31 particles with the Coulomb repulsion 1/r in a periodic 2D cell

31 identical classical particles lie in a periodic cell of area 31, which is a square. They and their images interact by v(r) = 1/r, in a uniform neutralizing background. Enclose e₀, the least value of the energy per particle e.

Bounds, including those on the frustration, are rounded outwards (lower ones down, upper ones up) after allowing for numerical error, which can move even a round value. Gaps come from the printed bounds.

The edges are 5.568, 5.568, and the wave exp(2πik·x) with indices (n₁ n₂) has k² = q/31, where q = n₁² + n₂². Take Ewald's split v = s + w with s = erfc(√π r)/r, and let a hat denote the Fourier transform. Then e = b + ½ Σ s(r) + ½ Σ m ŵ(k). The first sum is over a particle's partners and images, averaged over particles, and the second over k ≠ 0, with m = |Σ exp(2πik·x)|²/961. The constant is b = [−ŝ(0) − w(0)]/2 = −2. Both sums are nonnegative, so e₀ ≥ −2.0001.

A Bravais lattice fits if its reciprocal basis has integer indices with determinant ±31. The best found are:
basis | q | first three r (partners) | ½ Σ s | ½ Σ m ŵ | e, at most
(5 −2) (3 5) | 29, 34 | 0.967 (2), 1.047 (2), 1.308 (2) | 0.025004 | 0.025004 | −1.94999
(1 5) (6 −1) | 26, 37 | 0.916 (2), 1.093 (2), 1.403 (2) | 0.0299 | 0.0299 | −1.9402
(4 −3) (5 4) | 25, 41 | 0.898 (2), 1.15 (2), 1.27 (2) | 0.0318 | 0.0318 | −1.9364
(1 4) (7 −3) | 17, 58 | 0.741 (2), 1.368 (2), 1.448 (2) | 0.0864 | 0.0864 | −1.827
The best of 304 numerical descents is lower by 0.00607. A particle's nearest partners average 0.065 at 0.92, 0.26 at 0.94, 0.26 at 0.99, 0.52 at 1.01, 0.65 at 1.04–1.05 and 2 at 1.06–1.08, and its verified energy gives e₀ ≤ −1.95606.

Following Delsarte and Yudin, move a function g(x) = Σ g_k cos(2πk·x)/31 from the first sum to the second. Both stay nonnegative if g lies below s summed over images and g_k ≥ −ŵ(k), and the bound rises by [g₀ − g(0)]/2. Linear programs find g, and Taylor bounds on boxes prove the inequality. Gaps are relative to the 0.0439 between b and the upper bound. Unused waves have g_k = 0, so their ½ Σ m ŵ is dropped, which is listed for the best trial on the same scale. The relaxed (dual) optimum can give an unused wave an impossible m ≤ −0.002, and the first with k² < 5.5 is named.
q up to | waves | lower bound | gap | dropped | violated | seconds
10 | 36 | −1.9946 | 88% | 49% | m(3 2) = −0.51 | 0.1
20 | 68 | −1.9822 | 60% | 48% | m(4 3) = −0.20 | 0.2
34 | 108 | −1.9766 | 47% | 13% | m(6 3) = −0.17 | 0.4
68 | 220 | −1.96047 | 10% | under 0.1% | m(6 6) = −0.23 | 0.3
104 | 332 | −1.96004 | 9.1% | under 0.1% | m(11 0) = −0.062 | 0.6
153 | 488 | −1.96003 | 9.0% | under 0.1% | m(12 4) = −0.11 | 0.7
So −1.96003 ≤ e₀ ≤ −1.95606.

Some waves of the best certificate, with m averaged over those related by symmetry (uncertified; 0 means zero within the solvers' tolerance):
indices | number | q | k | ŵ | ŵ + g_k | m, relaxed | m, trial
(1 0) | 4 | 1 | 0.180 | 3.63 | 3.68 | 0 | 2×10⁻⁷
(1 1) | 4 | 2 | 0.254 | 2.06 | 2.10 | 0 | 8×10⁻⁶
(2 0) | 4 | 4 | 0.359 | 1.02 | 1.04 | 0 | 1×10⁻⁵
(3 2) | 8 | 13 | 0.648 | 0.161 | 0.145 | 0 | 0.00069
(4 1) | 8 | 17 | 0.741 | 0.0856 | 0.0658 | 0 | 8×10⁻⁶
(3 3) | 4 | 18 | 0.762 | 0.0737 | 0.0535 | 0 | 1×10⁻⁵
(4 2) | 8 | 20 | 0.803 | 0.0549 | 0.0352 | 0 | 0.00069
(4 3) | 8 | 25 | 0.898 | 0.0272 | 0.0106 | 0 | 0.0024
(5 0) | 4 | 25 | 0.898 | 0.0272 | 0.0110 | 0 | 0.0039
(5 1) | 8 | 26 | 0.916 | 0.0237 | 0.00819 | 0 | 0.0012
(5 2) | 8 | 29 | 0.967 | 0.0159 | 0.0030 | 0 | 0.017
(4 4) | 4 | 32 | 1.016 | 0.0107 | 0.00045 | 0 | 0.036
(5 3) | 8 | 34 | 1.047 | 0.00827 | 0 | 0.35 | 0.39
(6 0) | 4 | 36 | 1.078 | 0.00641 | 0 | 0.28 | 0.33
(6 1) | 8 | 37 | 1.092 | 0.00565 | 0 | 0.13 | 0.022
(6 2) | 8 | 40 | 1.136 | 0.00388 | 0 | 0.060 | 0.0055
(5 4) | 8 | 41 | 1.150 | 0.00343 | 0 | 0.079 | 0.022
(6 3) | 8 | 45 | 1.205 | 0.00210 | 0.00053 | 0 | 0.033
(7 0) | 4 | 49 | 1.257 | 0.00129 | 0.0014 | 0 | 0.035
(5 5) | 4 | 50 | 1.270 | 0.00115 | 0.0011 | 0 | 0.00092
(7 1) | 8 | 50 | 1.270 | 0.00115 | 0.0016 | 0 | 0.033
Over all waves, and from unrounded values, the trial's ½ Σ (ŵ + g_k) m is 57% of the gap, with 10% from (3 2), and its pairs' s − g is the rest.

The infinite triangular crystal has e = −1.960516. This cell provably frustrates it, by between 0.00048 and 0.0045 per particle.